Barta bounds for the 5gδ level of ClNa²⁷⁺ at R = 0.3

An electron in ℝ³ has H = −½Δ − 17/r_A − 11/r_B in atomic units, with A and B fixed 0.3 apart. With ξ = (r_A+r_B)/0.3 and η = (r_B−r_A)/0.3, 5gδ is ρ²e^(2iφ)f(ξ)g(η), in cylindrical ρ and φ, where f has no node and g has 2 nodes. We enclose its energy E without any integral.

Bounds are rounded outwards (lower ones down, upper ones up). Gaps come from the printed bounds.

For E = −(200/9)p², 2r_Ar_B(H−E) acts on fg as the sum of
X = −(ξ²−1)∂² − 6ξ∂ + p²(ξ²−1) − 8.4ξ and Y = −(1−η²)∂² + 6η∂ + p²(1−η²) − 1.8η.
X's lowest eigenvalue α and Y's third β grow with p and cancel at 5gδ, so α + β ≥ 0 at some p proves E ≥ −(200/9)p². Barta's inequality, applied between the nodes, keeps them within the ranges of Xf/f and Yg/g for trial functions with the right numbers of nodes. These ratios have poles unless Xf and Yg vanish at the nodes.

From below, take p = 0.8445, t = (ξ−1)/(ξ+1) in [0,1), and f = (ξ+1)^(1.974) e^(−0.8445ξ)h(t). Then Xf/f has the term (1.689×4.974 − 8.4)ξ ≥ 0.001086, and the rest is −9.2561 − 7.8447t − [t(1−t)²h″ + (3 − 1.43t − 4.948t²)h′]/h. Put h = exp(∫v dt) with v = 0.943. That makes the rest
−12.0851 − 7.3854t + 6.4445t² − 0.8892t³,
whose turning and end values are −12.0851 at t = 0, −14.4080 at 0.66 and −13.9153 at 1. Adding the ξ term's 0.001086, α ≥ −14.407.
Put g = (η+0.341)(η−0.419)exp(∫v dη) with v = ℓ + (η+0.341)(η−0.419)(−0.002), where ℓ ≈ 0.1809 + 0.0667η has the least degree that makes Yg vanish at −0.341 and 0.419. Then Yg/g = 0.7132 − 1.8η − 0.7132η² − (1−η²)(0.0997 + 0.0202η + 0.0037η² − 0.0003η³ + (4×10⁻⁶)η⁴) + 6η(0.1812 + 0.0669η − 0.002η²) − (−13.8000 − 0.7421η − 0.2672η² + 0.008η³), the last bracket coming from differentiating the factor (η+0.341)(η−0.419). That is
14.4135 + 0.0092η + 0.0512η² + 0.0005η³ + 0.0037η⁴ − 0.0003η⁵ + (4×10⁻⁶)η⁶,
whose turning and end values are 14.4589 at η = −1, 14.4131 at −0.09 and 14.4778 at 1. So β ≥ 14.413, α + β ≥ 0.006, and E ≥ −(200/9)(0.8445)² ≥ −15.849. Here and below, coefficients are shown rounded, but each step and value uses the exact ones.

From above, take p = 0.8, and f = (ξ+1)^(2.25) e^(−0.8ξ)h(t). Then Xf/f has the term (1.6×5.25 − 8.4)ξ = 0, and the rest is −10.35 − 9.563t − [t(1−t)²h″ + (3 − 0.7t − 5.5t²)h′]/h. Put h = exp(∫v dt) with v = 1.5. That makes the rest
−14.85 − 10.763t + 12.75t² − 2.25t³,
whose turning and end values are −14.850 at t = 0, −17.327 at 0.48 and −15.113 at 1. So α ≤ −14.85.
Put g = (η+0.34)(η−0.42)exp(∫v dη) with v ≈ 0.186 + 0.068η, which makes Yg vanish at −0.34 and 0.42. Then Yg/g = 0.64 − 1.8η − 0.64η² − (1−η²)(0.102 + 0.025η + 0.005η²) + 6η(0.186 + 0.068η) − (−13.798 − 0.753η − 0.272η²)
= 14.335 + 0.041η + 0.137η² + 0.025η³ + 0.005η⁴,
whose turning and end values are 14.410 at η = −1, 14.332 at −0.16 and 14.543 at 1. So β ≤ 14.55, α + β ≤ −0.3, and E ≤ −(200/9)(0.8)² ≤ −14.2.

At p = 0.8445, α's floor −14.407 becomes −17.10 without the coefficient 0.943. At p = 0.8445, β's floor 14.413 becomes 12.27 with the node −0.341 at −0.391, 9.74 with the node −0.341 at −0.291, 9.39 with the node 0.419 at 0.369, 12.04 with the node 0.419 at 0.469 and 14.413 without the coefficient −0.002. Without (ξ+1)^(1.974), Xf/f would fall like −3.333ξ and give no bound.

Tuning p, the nodes and the polynomials in the two exponents, of the listed degrees in t and η, gives these bounds on E. It starts from a fit to the finite-difference results below. The slack is how far the floors lie under α and β at the true p.
degrees | lower | upper | gap/(−E) | slack under α, β | time
0, 2 | −17.8 | −9.8 | 51% | 3, 0.005 | 70 ms
0, 3 | −17.8 | −9.8 | 51% | 3, 0.0002 | 80 ms
1, 4 | −15.9 | −14.6 | 8.2% | 0.04, 2×10⁻⁵ | 90 ms
1, 5 | −15.9 | −14.6 | 8.2% | 0.04, <10⁻⁶ | 0.1 s
2, 6 | −15.801 | −15.769 | 0.20% | 0.01, <10⁻⁶ | 0.1 s
3, 8 | −15.7947 | −15.7888 | 0.037% | 0.0005, <10⁻⁶ | 0.1 s
4, 10 | −15.79438 | −15.79399 | 0.0025% | 0.0001, <10⁻⁶ | 0.2 s

Finite differences, uncertified, give E ≈ −15.7943 and α = −β ≈ −14.43, with g vanishing at η ≈ −0.341 and 0.419.